The magnetization curve of the spin-(½, ½, 1, ½, ½) Heisenberg kagome strip

Each cell n ∈ ℤ has spins aₙ, bₙ, cₙ, dₙ and fₙ of lengths ½, ½, 1, ½ and ½ (ħ = 1), and

H = H₀ − h Sᶻ_total, with H₀ = Σₙ [aₙ·cₙ + bₙ·cₙ + cₙ·dₙ + cₙ·fₙ + aₙ·dₙ + bₙ·fₙ + 0.5 (dₙ·aₙ₊₁ + fₙ·bₙ₊₁)].

Bound M, the ground state's Sᶻ per cell, for h ≥ 0.

Bounds on energies, M and h are rounded outwards (lower ones down, upper ones up). Widths come from the printed bounds.

Let e(h) be the ground-state energy per cell. At h = 1.75, the translates of

K = a₁·c₁ + b₁·c₁ + c₁·d₁ + c₁·f₁ + a₁·d₁ + b₁·f₁ + 0.5 d₁·a₂ + 0.5 f₁·b₂ − 1.5 aᶻ₁ − 0.25 aᶻ₂ − 1.5 bᶻ₁ − 0.25 bᶻ₂ − 1.75 cᶻ₁ − 1.75 dᶻ₁ − 1.75 fᶻ₁

add up to H. The lowest sectors of K begin at −4.095 for total Sᶻ = 0 (50 states), −4.190 for 1 (41), −4.19503 for 2 (22) and −3.847 for 3 (7). So e(1.75) ≥ −4.196.

Below, L ≤ e comes in the same way from clusters of up to nine spins, with the best added operator that cancels between translates. These are separate certificates, which are not printed, and L(1.75) = −4.1479 improves on the bound from K. A matrix-product state with ⟨H₀⟩ ≤ ε and magnetization m (both rounded safely) gives e ≤ U = ε − hm, rounded up. Reversing all spins shows that M ≥ 0 for h > 0. A ground state at h is a trial state at h′, so (h′ − h)M ≤ U(h) − L(h′), and the best h′ on each side gives the last column. A cluster certificate proves M = 3 for h > 3.187.

h | ε | m | U | L | proved M
0 | −2.8577 | 0 | −2.8577 | −2.898 | within ±0.20
0.25 | −2.8577 | 0 | −2.8577 | −2.907 | 0 to 0.49
0.5 | −2.6724 | 0.5151 | −2.9299 | −2.98 | 0.09 to 0.93
0.75 | −2.3901 | 1 | −3.1401 | −3.16 | 0.64 to 1.01
1 | −2.3901 | 1 | −3.3901 | −3.403 | 0.920 to 1.011
1.25 | −2.3901 | 1 | −3.6401 | −3.6491 | 0.960 to 1.016
1.5 | −2.3901 | 1 | −3.8901 | −3.8975 | 0.974 to 1.032
1.75 | −2.3901 | 1 | −4.1401 | −4.1479 | 0.98 to 1.20
2 | −1.6464 | 1.3844 | −4.4152 | −4.438 | 1.06 to 1.76
2.25 | −0.3448 | 2 | −4.8448 | −4.8534 | 1.62 to 2.01
2.5 | −0.3448 | 2 | −5.3448 | −5.35 | 1.965 to 2.018
2.75 | −0.3448 | 2 | −5.8448 | −5.8493 | 1.982 to 2.053
3 | 0.1032 | 2.1497 | −6.3459 | −6.358 | 1.99 to 2.62
3.25 | 2.75 | 3 | −7 | −7 | 3

The trial states stay at m ≈ 0 from h = 0 to 0.25, but with U − L up to 0.0493 there, M is held only loosely. The trial state at h = 0 has, averaged over n, ⟨aₙ·cₙ⟩ = −0.686, ⟨bₙ·cₙ⟩ = −0.686, ⟨cₙ·dₙ⟩ = −0.686, ⟨cₙ·fₙ⟩ = −0.686, ⟨aₙ·dₙ⟩ = 0.141, ⟨bₙ·fₙ⟩ = 0.141, ⟨dₙ·aₙ₊₁⟩ = −0.396 and ⟨fₙ·bₙ₊₁⟩ = −0.396.

The trial energy −2.3901 − h exceeds L(0.75) by at most 0.0199 and L(1.75) by at most 0.0078, so 1 − 0.0199/(h − 0.75) ≤ M ≤ 1 + 0.0078/(1.75 − h) in between. For 1 ≤ h ≤ 1.5, this keeps M within 0.92 to 1.04, where 1 is 1/3 of saturation. The trial state at h = 0.75 has, averaged over n, ⟨aᶻₙ⟩ = 0.344, ⟨bᶻₙ⟩ = 0.344, ⟨cᶻₙ⟩ = −0.376, ⟨dᶻₙ⟩ = 0.344, ⟨fᶻₙ⟩ = 0.344, ⟨aₙ·cₙ⟩ = −0.738, ⟨bₙ·cₙ⟩ = −0.738, ⟨cₙ·dₙ⟩ = −0.738, ⟨cₙ·fₙ⟩ = −0.738, ⟨aₙ·dₙ⟩ = 0.247, ⟨bₙ·fₙ⟩ = 0.247, ⟨dₙ·aₙ₊₁⟩ = 0.070 and ⟨fₙ·bₙ₊₁⟩ = 0.070.

The trial energy −0.3448 − 2h exceeds L(2.25) by at most 0.0086 and L(3) by at most 0.0132, so 2 − 0.0086/(h − 2.25) ≤ M ≤ 2 + 0.0132/(3 − h) in between. For 2.375 ≤ h ≤ 2.625, this keeps M within 1.93 to 2.04, where 2 is 2/3 of saturation. The trial state at h = 2.25 has, averaged over n, ⟨aᶻₙ⟩ = 0.406, ⟨bᶻₙ⟩ = 0.406, ⟨cᶻₙ⟩ = 0.378, ⟨dᶻₙ⟩ = 0.406, ⟨fᶻₙ⟩ = 0.406, ⟨aₙ·cₙ⟩ = −0.244, ⟨bₙ·cₙ⟩ = −0.244, ⟨cₙ·dₙ⟩ = −0.244, ⟨cₙ·fₙ⟩ = −0.244, ⟨aₙ·dₙ⟩ = 0.248, ⟨bₙ·fₙ⟩ = 0.248, ⟨dₙ·aₙ₊₁⟩ = 0.133 and ⟨fₙ·bₙ₊₁⟩ = 0.133.

At h = 1.25, the rows 0.75 and 1.75 give (−3.16 + 3.6401)/0.5 ≤ M ≤ (−3.6401 + 4.1479)/0.5. That interval depends on the cluster (a run of sites in the order a₁, b₁, c₁, d₁, f₁, a₂, …) as follows. The row a₁…b₂ beats the −4.196 of K on the same cluster, because K has only simple weights and no other added operator.

best of up to three clusters of each length, by the sum of both L | L(0.75) | L(1.75) | M(1.25) | width, as a part of saturation | time
a₁…b₂ | −3.192 | −4.191 | 0.89 to 1.11 | 7.3% | 0.2 s
a₁…c₂ | −3.179 | −4.1483 | 0.922 to 1.017 | 3.2% | 1 s
first table (up to 9 spins) | −3.16 | −4.1479 | 0.960 to 1.016 | 1.9% | 7 s

The rounded table can't prove an exactly flat plateau, but it limits how wide one can be. A state of magnetization M has ⟨H₀⟩ ≥ L + hM for every row of the first table. To be a ground state it must lie at or below every trial energy, which is possible only between the fields listed here for chosen values of M.

M | ⟨H₀⟩ ≥ | lowest h | highest h
0 | −2.898 | 0 | (−2.6724 + 2.898)/0.5151 ≤ 0.44
1 | −2.3975 | (−2.3975 + 2.6724)/(1 − 0.5151) ≥ 0.56 | (−1.6464 + 2.3975)/(1.3844 − 1) ≤ 1.96
2 | −0.3493 | (−0.3493 + 1.6464)/(2 − 1.3844) ≥ 2.10 | (0.1032 + 0.3493)/(2.1497 − 2) ≤ 3.03